Two-mode Rabi model with a Stark term and a Kerr term: which of two sectors lies lower

A doublet (σz = ±1, σ₊ = σ₋† = |↑⟩⟨↓|) couples to untruncated oscillators a and b. In units of a's quantum,
H = a†a + 1.5b†b + 0.5σz − 0.5σz a†a + 0.1a†²a² + 0.2(ab + a†b†)(σ₊ + σ₋).
E₁ is the lowest energy among the states that H connects to |0,0,↓⟩ (no quanta in a, none in b), and E₂ the same for |1,0,↓⟩. Enclose E₂ − E₁.

Bounds are rounded outwards (lower ones down, upper ones up), and pivots are rounded down. Gaps come from the printed numbers.

First sector. abσ₊ annihilates |0,0,↓⟩, and a†b†σ₊ and a†b†σ₋ alternately generate |0,0,↓⟩, |1,1,↑⟩, |2,2,↓⟩, |3,3,↑⟩, |4,4,↓⟩, …. In this chain d(n) = ⟨n|H|n⟩ and β(n) = ⟨n−1|H|n⟩², counting sites from 0.
|2j,2j,↓⟩: d(2j) = 2j + 1.5(2j) − 0.5 + 0.5(2j) + 0.1(2j)(2j−1) = 0.4j² + 5.8j − 0.5, β(2j) = 0.04(2j)².
|2j+1,2j+1,↑⟩: d(2j+1) = (2j+1) + 1.5(2j+1) + 0.5 − 0.5(2j+1) + 0.1(2j+1)(2j) = 0.4j² + 4.2j + 2.5, β(2j+1) = 0.04(2j+1)².
Thus d = −0.5, 2.5, 5.7, 7.1, 12.7, 12.5, 20.5, 18.7, … and β = 0, 0.04, 0.16, 0.36, 0.64, 1, 1.44, 1.96, ….

Second sector. abσ₊ annihilates |1,0,↓⟩, and a†b†σ₊ and a†b†σ₋ alternately generate |1,0,↓⟩, |2,1,↑⟩, |3,2,↓⟩, |4,3,↑⟩, |5,4,↓⟩, ….
|2j+1,2j,↓⟩: d(2j) = (2j+1) + 1.5(2j) − 0.5 + 0.5(2j+1) + 0.1(2j+1)(2j) = 0.4j² + 6.2j + 1, β(2j) = 0.04(2j+1)(2j).
|2j+2,2j+1,↑⟩: d(2j+1) = (2j+2) + 1.5(2j+1) + 0.5 − 0.5(2j+2) + 0.1(2j+2)(2j+1) = 0.4j² + 4.6j + 3.2, β(2j+1) = 0.04(2j+2)(2j+1).
Thus d = 1, 3.2, 7.6, 8.2, 15, 14, 23.2, 20.6, … and β = 0, 0.08, 0.24, 0.48, 0.8, 1.2, 1.68, 2.24, ….

In the first sector, ψ = (20, −1) has Σψ² = 401 and Σdψ² = −200 + 2.5 = −197.5, and the links subtract 2(20√0.04) ≥ 8, so ⟨H⟩ ≤ (−197.5 − 8)/401 ≤ −0.512. For any weight q > 0, a link can lower the energy by at most qψ(n)² + (β/q)ψ(n−1)², by a completed square. So H ≥ diag R, with R(n) = d(n) − q(n) − β(n+1)/q(n+1) and q(0) = 0. In the second sector, q(2j) = 1.6(2j+1) and q(2j+1) = 1.6(2j+2) give, for n ≥ 1,
R(2j) = 0.4j² + 6.2j + 1 − 1.6(2j+1) − 0.025(2j+1) = 0.4j² + 2.95j − 0.625,
R(2j+1) = 0.4j² + 4.6j + 3.2 − 1.6(2j+2) − 0.025(2j+2) = 0.4j² + 1.35j − 0.05.
Beyond site 3, R(n) ≥ R(5) = 4.25 ≥ x = 0.962, so there the pivots of H − x, eliminated inwards by p(n) = d(n) − x − β(n+1)/p(n+1), are at least q(n). From q(4) = 8, rounding down:
p(3): 7.238 − 0.8/8 → 7.138
p(2): 6.638 − 0.48/7.138 → 6.57
p(1): 2.238 − 0.24/6.57 → 2.201
p(0): 0.038 − 0.08/2.201 → 0.001
All are positive, so E₂ ≥ 0.962 > −0.512 ≥ E₁.

Conversely, for E₂, ψ = (50, −6) has Σψ² = 2536 and Σdψ² = 2500 + 115.2 = 2615.2, and the links subtract 2(300√0.08) ≥ 169.7, so ⟨H⟩ ≤ (2615.2 − 169.7)/2536 ≤ 0.965. For E₁, q(2j) = 2.5(2j) and q(2j+1) = 2.5(2j+1) give
R(2j) = 0.4j² + 5.8j − 0.5 − 2.5(2j) − 0.016(2j+1) = 0.4j² + 0.768j − 0.516,
R(2j+1) = 0.4j² + 4.2j + 2.5 − 2.5(2j+1) − 0.016(2j+2) = 0.4j² − 0.832j − 0.032.
Beyond site 3, R(n) ≥ R(5) = −0.096 ≥ x = −0.515, and from q(4) = 10:
p(3): 7.615 − 0.64/10 → 7.551
p(2): 6.215 − 0.36/7.551 → 6.167
p(1): 3.015 − 0.16/6.167 → 2.989
p(0): 0.015 − 0.04/2.989 → 0.001
Hence 1.474 ≤ E₂ − E₁ ≤ 0.965 + 0.515 = 1.48.

With more digits, and the two gaps' sum relative to the splitting of about 1.48:
last site kept | E₁ | E₂ | both gaps/splitting | decided | time
1 | [−0.51342, −0.51327] | [0.96341, 0.96422] | 6.5e-4 | yes | 6 ms
2 | [−0.51338940, −0.51338850] | [0.9636328, 0.9636397] | 5.3e-6 | yes | 7 ms
3 | [−0.5133893930, −0.5133893854] | [0.963633582, 0.963633667] | 6.3e-8 | yes | 6 ms
So 1.477022967 ≤ E₂ − E₁ ≤ 1.477023060 from the last row, against 1.5 without the coupling. The last row's upper states have ⟨a†a⟩ ≈ 0.00450, ⟨b†b⟩ ≈ 0.00450 and ⟨σz⟩ ≈ −0.991, against ⟨a†a⟩ ≈ 1.02, ⟨b†b⟩ ≈ 0.0164 and ⟨σz⟩ ≈ −0.967 (uncertified).

With the couplings scaled by λ:
λ | E₂ − E₁
0.25 | [1.498, 1.499]
0.5 | [1.494, 1.495]
0.75 | [1.487, 1.488]
1 | [1.477, 1.478]
1.25 | [1.464, 1.465]
1.5 | [1.448, 1.449]
2 | [1.408, 1.409]